Ground state of a quantum tree with six Dirichlet ends

The wires are AB, AC, BD, BE, DF, DG, FH, GI, HK, IJ, IL, LM, AO, FO, GO, HO, IO, LO of length 1. On each, the Hamiltonian is −d²/dx². At an end marked O, ψ = 0. At the vertices A to M, ψ is continuous and its outgoing slopes add up to zero. Bound the lowest level λ₁.

Bounds are rounded outwards (lower ones down, upper ones up), and the tabulated energies are rounded up. Gaps come from the printed bounds.

The total length is 18, and cutting AC, BE, HK, IJ or LM would isolate a part from O, so rearrangement onto an interval with one free end gives λ₁ ≥ π²/1296 ≥ 0.00761.

The torsion function w solves −w″ = 1. Its vertex values, named after the vertices, obey Σ(own − neighbour's)/ℓ = Σℓ/2, summed over a vertex's wires, of lengths ℓ:

6A − 2B − 2C = 3
−2A + 6B − 2D − 2E = 3
−2A + 2C = 1
−2B + 6D − 2F − 2G = 3
−2B + 2E = 1
−2D + 6F − 2H = 3
−2D + 6G − 2I = 3
−2F + 6H − 2K = 3
−G + 4I − J − L = 2
−2I + 2J = 1
−2H + 2K = 1
−2I + 6L − 2M = 3
−2L + 2M = 1

So (A, B, C, D, E, F, G, H, I, J, K, L, M) = (969, 1334, 1120, 1095, 1485, 740, 758, 672, 726, 877, 823, 665, 816)/302.

wire | ℓ | w, with x from the first end | maximum | ∫w | ∫w²
AB | 1 | 969/302 + 258x/151 − x²/2 | 4.417 at B | 3.8962 | 15.304
AC | 1 | 969/302 + x − x²/2 | 3.709 at C | 3.5419 | 12.568
BD | 1 | 667/151 − 44x/151 − x²/2 | 4.417 at B | 4.1049 | 16.903
BE | 1 | 667/151 + x − x²/2 | 4.917 at E | 4.7506 | 22.590
DF | 1 | 1095/302 − 102x/151 − x²/2 | 3.626 at D | 3.1214 | 9.860
DG | 1 | 1095/302 − 93x/151 − x²/2 | 3.626 at D | 3.1512 | 10.035
FH | 1 | 370/151 + 83x/302 − x²/2 | 2.488 at x = 83/302 | 2.4211 | 5.867
GI | 1 | 379/151 + 119x/302 − x²/2 | 2.588 at x = 119/302 | 2.5403 | 6.455
HK | 1 | 336/151 + x − x²/2 | 2.725 at K | 2.5585 | 6.568
IJ | 1 | 363/151 + x − x²/2 | 2.904 at J | 2.7373 | 7.515
IL | 1 | 363/151 + 45x/151 − x²/2 | 2.448 at x = 45/151 | 2.3863 | 5.699
LM | 1 | 665/302 + x − x²/2 | 2.702 at M | 2.5353 | 6.450
AO | 1 | 969/302 − 409x/151 − x²/2 | 3.209 at A | 1.6876 | 3.707
FO | 1 | 370/151 − 589x/302 − x²/2 | 2.450 at F | 1.3085 | 2.214
GO | 1 | 379/151 − 607x/302 − x²/2 | 2.510 at G | 1.3383 | 2.317
HO | 1 | 336/151 − 521x/302 − x²/2 | 2.225 at H | 1.1959 | 1.844
IO | 1 | 363/151 − 575x/302 − x²/2 | 2.404 at I | 1.2853 | 2.135
LO | 1 | 665/302 − 257x/151 − x²/2 | 2.202 at L | 1.1843 | 1.808

For a positive function, the least value of −w″/w is a lower bound (Barta), so λ₁ ≥ 1/max w ≥ 0.2033. As a trial state, w gives λ₁ ≤ ∫w/∫w² ≈ 45.745/139.84, at most 0.3272.

A bound on λ₂ comes from the trace of the Green function. Between vertices it is the inverse R of the conductance matrix, and 302R has the lower triangle

A: 223
B: 144 288
C: 223 144 525
D: 65 130 65 195
E: 144 288 144 130 590
F: 26 52 26 78 52 152
G: 25 50 25 75 50 30 145
H: 13 26 13 39 26 76 15 189
I: 10 20 10 30 20 12 58 6 144
J: 10 20 10 30 20 12 58 6 144 446
K: 13 26 13 39 26 76 15 189 6 6 491
L: 5 10 5 15 10 6 29 3 72 72 3 187
M: 5 10 5 15 10 6 29 3 72 72 3 187 489

Setting ψ = 0 at all vertices lowers no level, and reduces Σ1/λₙ by T = Σℓ(Rᵤᵤ + Rᵤᵥ + Rᵥᵥ)/3 = (655 + 971 + 613 + 1166 + 425 + 415 + 417 + 347 + 869 + 734 + 403 + 863 + 223 + 152 + 145 + 189 + 144 + 187)/906 = 4459/453. It leaves the lowest levels π² and π². So 1/λ₁ ≤ T + 1/π², or λ₁ ≥ 0.1005, and 1/λ₂ ≤ T + 2/π² − 1/0.3272, or λ₂ ≥ 0.143. That fails to clear 0.3272.

Grounding one more vertex (ψ = 0 there) gives a lowest level of at most λ₂. The new torsion function peaks at 2.845 for A, 2.597 for B, 39/10 for C, 5/2 for D, 2.737 for E, 155/38 for F, 4.052 for G, 83/18 for H, 55/12 for I, 4.787 for J, 4.773 for K, 4.799 for L and 4.862 for M. With D grounded it has A = 2, B = 2, C = 5/2, E = 5/2, F = 1, G = 29/26, H = 3/2, I = 24/13, J = 61/26, K = 2, L = 25/13, M = 63/26 and peaks at C and at E, so Barta gives λ₂ ≥ 0.400.

The energy of w is 45.745/139.84 ≈ 0.32712, and its variance is 18/139.84 − 0.32712² ≈ 0.02171. Temple's bound is 0.32712 − 0.02171/(0.4 − 0.32712), so λ₁ ≥ 0.0292, no better than Barta's 0.2033. Each further step solves −v″ = w and replaces w by v. The table gives its energy and variance, and Temple's bound both with λ₂ ≥ 0.4 and with λ₂ ≥ 0.538, which an exact count of levels proves.

step | upper | variance | lower, with 0.4 | with 0.538 | smaller gap/upper | time so far
1 | 0.32713 | 0.02171 | 0.0292 | 0.2241 | 31% | <1 ms
2 | 0.3077 | 0.00196 | 0.2864 | 0.2991 | 2.8% | 3 ms
3 | 0.302383 | 0.000565 | 0.2965 | 0.2999 | 0.82% | 6 ms
4 | 0.3008042 | 0.0001681 | 0.29910 | 0.30009 | 0.24% | 10 ms

With the bound on λ₂ at 1.79 times the last energy, this converges slowly. On a wire of length ℓ, a solution of energy k² is fixed by its end values, which allows an exact count. The number of levels below k² is Σ⌊kℓ/π⌋ plus the number of negative Gaussian pivots of the vertex matrix with diagonal Σ cot kℓ and off-diagonals −1/sin kℓ.

Here every kℓ is below π, so only the pivots count.

k | pivots, A to M | count
0.5478 | 4.92, 4.17, 0.755, 3.87, 0.316, 3.12, 2.09, 3.15, 4.46, 0.812, 0.294, 2.26, 0.0079 | 0
0.5479 | 4.92, 4.17, 0.754, 3.87, 0.315, 3.12, 2.08, 3.14, 4.45, 0.811, 0.290, 2.23, −0.017 | 1

The count alone gives 0.30008 ≤ λ₁ ≤ 0.30020. The iteration's best lower bound is sharper, so in all 0.30009 ≤ λ₁ ≤ 0.30020.